Consistent marginals for the spin-(1, ½) XYZ chain

Each cell n ∈ ℤ has spins aₙ and bₙ of lengths 1 and ½ (ħ = 1), and

H = Σₙ [aˣₙbˣₙ + bˣₙaˣₙ₊₁ + 0.25 (aʸₙbʸₙ + bʸₙaʸₙ₊₁) + 1.5 (aᶻₙbᶻₙ + bᶻₙaᶻₙ₊₁)].

Bound the ground-state energy per cell, e, by requiring a cluster's density matrix to look translation invariant.

Gaps and percentages come from the printed, rounded numbers, unless stated otherwise.

On the consecutive sites a₁, b₁, a₂, b₂ (written a₁…b₂), sharing each term equally among its copies gives

K = (1/2) (aˣ₁bˣ₁ + aˣ₂bˣ₂) + bˣ₁aˣ₂ + (1/8) (aʸ₁bʸ₁ + aʸ₂bʸ₂) + (1/4) bʸ₁aʸ₂ + (3/4) (aᶻ₁bᶻ₁ + aᶻ₂bᶻ₂) + (3/2) bᶻ₁aᶻ₂,

whose translates add up to H. The sectors of K begin at −1.7014 for even parity of the number of steps down from all spins up and −1.512 for odd. So e ≥ −1.7014 (bounds are verified and rounded outwards). Averaged over translations, the true state has the same reduced density matrix (marginal) on a₁b₁ and a₂b₂, and minimizing ⟨K⟩ under that condition raises the bound to −1.6640. To see what matters, each row below requires one more operator to have the same mean on all its copies in the cluster. Each was picked for its gain and simplicity, from up to 13 tried at that step.

operator | copies' means in the previous optimal density matrix | e ≥ | part of the full gain so far | lost if only this row is dropped (from unrounded values)
aʸₙbʸₙ | −0.07, −0.18 | −1.6805 | 56% | 7%
aᶻₙbᶻₙ | −0.423, −0.456 | −1.6673 | 91% | 28%
(aᶻₙ)² | 0.945, 0.921 | −1.6640 | 100% | 9%

The multipliers of these conditions add terms that cancel between translates. Rounded, they give the certificate

K′ = 0.5 aˣ₁bˣ₁ + 0.5 aˣ₂bˣ₂ + bˣ₁aˣ₂ + 0.4 aʸ₁bʸ₁ − 0.15 aʸ₂bʸ₂ + 0.25 bʸ₁aʸ₂ + 1.3 aᶻ₁bᶻ₁ + 0.2 aᶻ₂bᶻ₂ + 1.5 bᶻ₁aᶻ₂ + 0.3 (aᶻ₁)² − 0.3 (aᶻ₂)².

The sectors of K′ begin at −1.6641 for even parity and −1.570 for odd. So e ≥ −1.6641. The last row's −1.6640 uses the multipliers before rounding, in a separate certificate.

On a₁…a₃, equal shares give −1.6568, and equal marginals on a₁b₁a₂ and a₂b₂a₃ give −1.6420.

operator | copies' means in the previous optimal density matrix | e ≥ | part of the full gain so far | lost if only this row is dropped (from unrounded values)
aᶻₙbᶻₙ | −0.450, −0.433 | −1.6553 | 10% | 43%
bᶻₙaᶻₙ₊₁ | −0.427, −0.456 | −1.6496 | 49% | 18%
(aˣₙ)² | 0.623, 0.563, 0.623 | −1.6476 | 62% | 0.6%
aᶻₙbᶻₙ(aᶻₙ₊₁)² | −0.441, −0.450 | −1.6457 | 75% | 9%
(aᶻₙ)²bᶻₙaᶻₙ₊₁ | −0.447, −0.439 | −1.6443 | 84% | 2%
aˣₙbˣₙ(aˣₙ₊₁)² | −0.111, −0.098 | −1.6436 | 89% | 7%
(aᶻₙ)² | 0.942, 0.936, 0.939 | −1.6432 | 92% | 3%

Rounded, the multipliers of these conditions give

K″ = 0.5 aˣ₁bˣ₁ + 0.5 aˣ₂bˣ₂ + 0.5 bˣ₁aˣ₂ + 0.5 bˣ₂aˣ₃ + 0.125 aʸ₁bʸ₁ + 0.125 aʸ₂bʸ₂ + 0.125 bʸ₁aʸ₂ + 0.125 bʸ₂aʸ₃ + 0.2 aᶻ₁bᶻ₁ + 1.3 aᶻ₂bᶻ₂ + 1.1 bᶻ₁aᶻ₂ + 0.4 bᶻ₂aᶻ₃ + 0.6 aᶻ₁bᶻ₁(aᶻ₂)² − 0.6 aᶻ₂bᶻ₂(aᶻ₃)² − 0.3 (aᶻ₁)²bᶻ₁aᶻ₂ + 0.3 (aᶻ₂)²bᶻ₂aᶻ₃ − 0.15 aˣ₁bˣ₁(aˣ₂)² + 0.15 aˣ₂bˣ₂(aˣ₃)² + 0.15 (aᶻ₁)² − 0.05 (aᶻ₂)² − 0.1 (aᶻ₃)².

The multiplier of (aˣₙ)² rounds to zero. The sectors of K″ begin at −1.64354 for even parity and −1.609 for odd. So e ≥ −1.6436. The last row's −1.6432 uses the multipliers before rounding, and the full −1.6420 uses all the conditions, in separate certificates.

Matrix-product states of bond dimension χ give e ≤ −1.6337 (χ = 2), −1.6347 (χ = 4) and −1.6348 (χ = 8 to 32). The best product state found has −1.5000, so the correlation energy is about 0.1348. The table's three lower bounds impose no condition, equal means for the terms of H, and equal marginals. The gap from the third to −1.6348 is given relative to the correlation energy.

best cluster tried of each length | states | no condition | terms of H | marginals | gap | time
a₁b₁a₂ | 18 | −1.677 | −1.677 | −1.677 | 31% | 0.01 s
a₁…b₂ | 36 | −1.7014 | −1.6672 | −1.6640 | 22% | 0.02 s
a₁…a₃ | 108 | −1.6568 | −1.6472 | −1.6420 | 5.3% | 0.05 s
a₁…b₃ | 216 | −1.670 | −1.6398 | −1.6370 | 1.6% | 0.3 s
b₁…b₄ | 432 | −1.690 | −1.6382 | −1.6363 | 1.1% | 3 s

Hence −1.6363 ≤ e ≤ −1.6348. The lower bound comes from the marginals on b₁…b₄, by a separate certificate that is not printed. On b₁…b₄, operators outside H close 56% of the gap left at −1.6382.

uncertified mean | optimum on 4 spins | on 7 | trial state
aˣₙbˣₙ | −0.168 | −0.122 | −0.115
bˣₙaˣₙ₊₁ | −0.168 | −0.122 | −0.115
aʸₙbʸₙ | −0.108 | −0.099 | −0.099
bʸₙaʸₙ₊₁ | −0.108 | −0.099 | −0.099
aᶻₙbᶻₙ | −0.425 | −0.448 | −0.452
bᶻₙaᶻₙ₊₁ | −0.425 | −0.448 | −0.452
(aᶻₙ)² | 0.920 | 0.948 | 0.952

The optimum has entropy under 0.01 bits on a₁…b₂ but 1.36 on a₁b₁, a drop that no translation-invariant state can have. On b₁…b₄ the drop is 0.42 bits.

With coefficient g on O = aᶻₙbᶻₙ + bᶻₙaᶻₙ₊₁, equal marginals within a₁…b₃ and freshly optimized trial states with χ ≤ 16 give:

g | e ≥ | e ≤ | product state | gap | ⟨O⟩ at the optimum | in the trial state
0.375 | −1.048750 | −1.048709 | −1.000000 | 0.084% | −0.157 | −0.157
0.75 | −1.1326 | −1.1289 | −1.0000 | 2.9% | −0.316 | −0.281
1.5 | −1.6370 | −1.6348 | −1.5000 | 1.6% | −0.894 | −0.903
2.25 | −2.33825 | −2.33807 | −2.25000 | 0.20% | −0.959 | −0.960
3 | −3.065664 | −3.065631 | −3.000000 | 0.050% | −0.978 | −0.978